Completing the square for a quartic potential on the line

(a) A particle on the line has H = −d²/dx² + V with V = 9x⁴ − 2x² − 4|x| (ħ²/2m = 1). E₀ is its lowest energy. Bound E₀ from below by factorizing H, and from above by a trial state.
(b) E₀ is its lowest energy among odd states. The rest is as in (a).

Bounds are rounded outwards (lower ones down, upper ones up). Gaps, and the percentages by which bounds miss, come from the rounded numbers as printed.

(a) The ground state has no node, so work among even states. By symmetry all formulas are written for x > 0.

For real W(x), integrating ‖ψ′ + Wψ‖² by parts gives H = A†A + U, with A = d/dx + W and U = V + W′ − W² (W(0) = 0 leaves no boundary term). As A†A ≥ 0, E₀ ≥ inf U, and a number lies under U if the difference can be written with no negative term.

With W = ax², U = (9 − a²)x⁴ − 2x² + (2a − 4)x, and inf U is largest near a = 2.94. For W = 5x²/2,
  W′ = 5x and W² = 25x⁴/4
  U = 11x⁴/4 − 2x² + x
  U = x(x − 1/2)²(11x/4 + 11/4) + x²/16 + 5x/16 ≥ 0
so E₀ ≥ 0.

With W = bx² + ax, U = (9 − b²)x⁴ − 2abx³ − (a² + 2)x² + (2b − 4)x + a, and inf U is largest near a = 0.211 and b = 2.57. For W = 5x²/2 + x/5,
  W′ = 5x + 1/5 and W² = 25x⁴/4 + x³ + x²/25
  U = 11x⁴/4 − x³ − 51x²/25 + x + 1/5
  U − 1/5 = 11x⁴/4 − x³ − 51x²/25 + x = x(x − 2/3)²(11x/4 + 311/525) + (363/175)x(x − 59/99)² ≥ 0
so E₀ ≥ 1/5 = 0.2.

Upper bound. The mean energy of any trial state is at least E₀. The state ψ = e^(−a²x²/2) has ⟨xⁿ⁺²⟩/⟨xⁿ⟩ = (n + 1)/(2a²) and ⟨x⟩ = 1/(√π·a), and kinetic energy a²/2. So ⟨H⟩ = a²/2 + 27/(4a⁴) − 1/a² − 4/(√π·a), which has a minimum near a = 1.55, and a = 3/2 gives E₀ ≤ 9/8 + 4/3 − 4/9 − 8/(3√π) = 145/72 − 8/(3√π) < 0.51.

So 0.20 ≤ E₀ ≤ 0.51, a gap of 13% of the zero-point energy (2.31). Numerically (uncertified) E₀ ≈ 0.331. On the same scale the lower bounds 0.00 and 0.20 miss it by 14% and 5.7%, and the upper by 7.7%. In the numerical state, and for the last W, ⟨A†A⟩ makes up 4% of E₀ − 1/5 and ⟨U − 1/5⟩ the other 96%.

(b) Writing ψ = xf(|x|) makes f a radial function in 3 dimensions, with ∇²f = f″ + 2f′/x and weight x². Below, x stands for |x|.

For real W(x), integrating ‖f′ + Wf‖² by parts gives H = A†A + U, with A = d/dx + W and U = V + div W − W², where div W = W′ + 2W/x (it is enough to treat f that vanish near x = 0).

With W = ax, U = 9x⁴ − (a² + 2)x² − 4x + 3a, and inf U is largest near a = 2.50. For W = 5x/2,
  div W = 15/2 and W² = 25x²/4
  U = 9x⁴ − 33x²/4 − 4x + 15/2
  U − 21/8 = 9x⁴ − 33x²/4 − 4x + 39/8 = 9(x² − 5/8)² + 3(x − 2/3)² + 5/192 ≥ 0
so E₀ ≥ 21/8 > 2.62.

With W = kx² + bx + a, U = (9 − k²)x⁴ − 2bkx³ − (2ak + b² + 2)x² + (−2ab + 4k − 4)x + 3b − a² + 2a/x, and inf U is largest near a = 0.214, b = 0.504 and k = 2.59. For W = 13x²/5 + 7x/15 + 7/30,
  div W = 52x/5 + 7/5 + 7/(15x) and W² = 169x⁴/25 + 182x³/75 + 322x²/225 + 49x/225 + 49/900
  U = 56x⁴/25 − 182x³/75 − 772x²/225 + 1391x/225 + 1211/900 + 7/(15x)
  x(U − 433/100) = 56x⁵/25 − 182x⁴/75 − 772x³/225 + 1391x²/225 − 1343x/450 + 7/15 = (x − 5/12)²[(x − 7/8)²(56x/25 + 10079/3500) + (1681/3500)(x − 329/328)²] + x³/750 + 163x²/9000 ≥ 0
so E₀ ≥ 433/100 = 4.33.

Upper bound. The state f = e^(−a²x²/2) has ⟨xⁿ⁺²⟩/⟨xⁿ⟩ = (n + 3)/(2a²) and ⟨x⟩ = 2/(√π·a), and kinetic energy 3a²/2. So ⟨H⟩ = 3a²/2 + 135/(4a⁴) − 3/a² − 8/(√π·a), which has a minimum near a = 1.77, and a = 7/4 gives E₀ ≤ 147/32 + 8640/2401 − 48/49 − 32/(7√π) < 4.64.

So 4.33 ≤ E₀ ≤ 4.64, a gap of 4.8% of the height above the bottom of the well (6.40). Numerically (uncertified) E₀ ≈ 4.418. On the same scale the lower bounds 2.62 and 4.33 miss it by 28% and 1.4%, and the upper by 3.5%. In the numerical state, and for the last W, ⟨A†A⟩ makes up 1% of E₀ − 433/100 and ⟨U − 433/100⟩ the other 99%.